A particle in a polyomino of 16 squares with two partitions

A B · · C D
E F G H I J
K L M N O P

A to P are unit squares. Walls of zero thickness stand between L and M and between O and P. Bound the lowest eigenvalue λ of the continuum −∇² in the lettered region, with ψ = 0 on its walls. Which shared edges matter most to the lower bound?

Bounds are rounded outwards (lower ones down, upper ones up). Gaps and losses come from the printed bounds.

Enlarging the region lowers λ, so the enclosing 6×3 box gives λ ≥ π²(1/36 + 1/9) ≥ 1.370. Rounding it into a disc of the same area 16 also lowers it (Faber–Krahn), so λ ≥ 2.4048²π/16 ≥ 1.135. Along a wall-to-wall chord of length ℓ, the kinetic energy is at least π²/ℓ² per unit probability. Summed over the axis-parallel chords through a point, 1/ℓ² is 1/36 + 1/9 = 5/36 in E, F, I and J; 1/9 + 1/9 = 2/9 in O; 1/36 + 1/4 = 5/18 in G and H; 1/9 + 1/4 = 13/36 in A, B, C, D, K, L, M and N; 1/9 + 1 = 10/9 in P. So λ ≥ 5π²/36 ≥ 1.370.

The inscribed 2×3 rectangle ABEFKL gives λ ≤ 13π²/36 ≤ 3.565. A better trial state mixes the normalized ground states of three rectangles, each extended by zero: u₁ on GHIMNO (3×2, level 3.565), u₂ on CDIJ (2×2, level 4.935) and u₃ on EFGHIJ (6×1, level 10.15). Where they overlap, (∫uᵢuⱼ, ∫∇uᵢ·∇uⱼ) is (0.0593, −0.353) for u₁u₂; (0.492, 1.35) for u₁u₃; (0.214, 0.590) for u₂u₃. These are rounded to the safe side, and ψ = 10u₁ + 3u₂ + u₃ has ∫ψ² ≥ 124.682 and ∫|∇ψ|² ≤ 420.425, so λ ≤ 3.372.

Hersch's method gives each shared edge its own number p, and adds p∫ψ² over that edge to the energy on one side and −p∫ψ² on the other, which changes nothing in total. Each square then separates into intervals with these Robin coefficients at their ends (∞ at walls), and λ is at least the lowest square's level. The table gives each interval's two coefficients and its ground state, with rounded constants and coordinates measured within the square, and adds up the exact levels, each rounded down.

square | x ends: ground state | y ends: ground state | level ≥
A | (∞, −0.5): sin(1.17x) | (−0.5, ∞): sin(1.17(1−y)) | 1.358 + 1.358 = 2.716
B | (0.5, ∞): sin(1.84(1−x)) | (−1.2, ∞): sinh(0.790(1−y)) | 3.373 − 0.625 = 2.748
C | (∞, 0.5): sin(1.84x) | (−1.2, ∞): sinh(0.790(1−y)) | 3.373 − 0.625 = 2.748
D | (−0.5, ∞): sin(1.17(1−x)) | (−0.5, ∞): sin(1.17(1−y)) | 1.358 + 1.358 = 2.716
E | (∞, −0.3): sin(1.35x) | (0.5, 0.5): cos(0.960y − 0.48) | 1.829 + 0.921 = 2.750
F | (0.3, 0.4): cos(0.812x − 0.35) | (1.2, 1.2): cos(1.41y − 0.71) | 0.659 + 1.988 = 2.647
G | (−0.4, −0.4): cosh(0.925x − 0.46) | (0.6, ∞): sin(1.88(1−y)) | −0.857 + 3.533 = 2.676
H | (0.4, −0.4): exp(0.4x) | (0.2, ∞): sin(1.69(1−y)) | −0.160 + 2.851 = 2.691
I | (0.4, 0.7): cos(0.995x − 0.38) | (0.8, 1.2): cos(1.30y − 0.55) | 0.990 + 1.685 = 2.675
J | (−0.7, ∞): sin(0.921(1−x)) | (2.7, 0.5): sin(1.42y + 0.49) | 0.847 + 2.026 = 2.873
K | (∞, −0.5): sin(1.17x) | (∞, −0.5): sin(1.17y) | 1.358 + 1.358 = 2.716
L | (0.5, ∞): sin(1.84(1−x)) | (∞, −1.2): sinh(0.790y) | 3.373 − 0.625 = 2.748
M | (∞, −0.4): sin(1.26x) | (∞, −0.6): sin(1.05y) | 1.598 + 1.108 = 2.706
N | (0.4, 0.2): cos(0.750x − 0.49) | (∞, −0.2): sin(1.43y) | 0.562 + 2.050 = 2.612
O | (−0.2, ∞): sin(1.43(1−x)) | (∞, −0.8): sin(0.759y) | 2.050 + 0.576 = 2.626
P | (∞, ∞): sin(πx) | (∞, −2.7): sinh(2.67y) | 9.869 − 7.153 = 2.716

Hence λ ≥ 2.612, set by N. Subdividing tightens this. Each row below uses the optimal p on its grid for the lower bound, and Rayleigh–Ritz with piecewise biquadratic functions for the upper one. Graded parts grow as 1:3:5:… from both ends.

parts per side | numbers p | functions | lower | upper | gap/upper | time
1 | 20 | 41 | 2.689 | 3.125 | 14% | 9 ms
2 equal | 104 | 209 | 2.843 | 3.078 | 7.6% | 30 ms
4 equal | 464 | 929 | 2.937 | 3.056 | 3.9% | 50 ms
8 equal | 1952 | 3905 | 2.987 | 3.045 | 1.9% | 0.2 s
8 graded | 1952 | 3905 | 3.010 | 3.038 | 0.92% | 0.2 s
16 graded | 8000 | 16001 | 3.0274 | 3.0357 | 0.27% | 1.0 s

The certificate's 2.612 closes 75% of the gap between the chords' 1.370 and the upper bound 3.0357.

The undivided squares give 2.689 with optimal p. Here one edge at a time is held at p = 0, a plain Neumann cut, and the others are re-optimized.

edge | size of its best p | λ ≥ | loss
C–I | 1.23 | 2.406 | 0.283
B–F or F–L | 1.22 | 2.475 | 0.214
I–O | 0.81 | 2.486 | 0.203
F–G | 0.38 | 2.502 | 0.187
I–J | 0.77 | 2.542 | 0.147
J–P | 2.70 | 2.546 | 0.143
G–M | 0.64 | 2.593 | 0.096
H–I | 0.34 | 2.631 | 0.058
G–H | 0.46 | 2.660 | 0.029
M–N | 0.37 | 2.664 | 0.025
C–D | 0.52 | 2.669 | 0.020
D–J | 0.49 | 2.670 | 0.019
E–F | 0.33 | 2.672 | 0.017
A–E or E–K | 0.50 | 2.677 | 0.012

No other edge costs more than the last row. The largest p, 2.70 at J–P, isn't the most needed: its two squares hold 4.1% of the best trial state, and those of C–I hold 21%.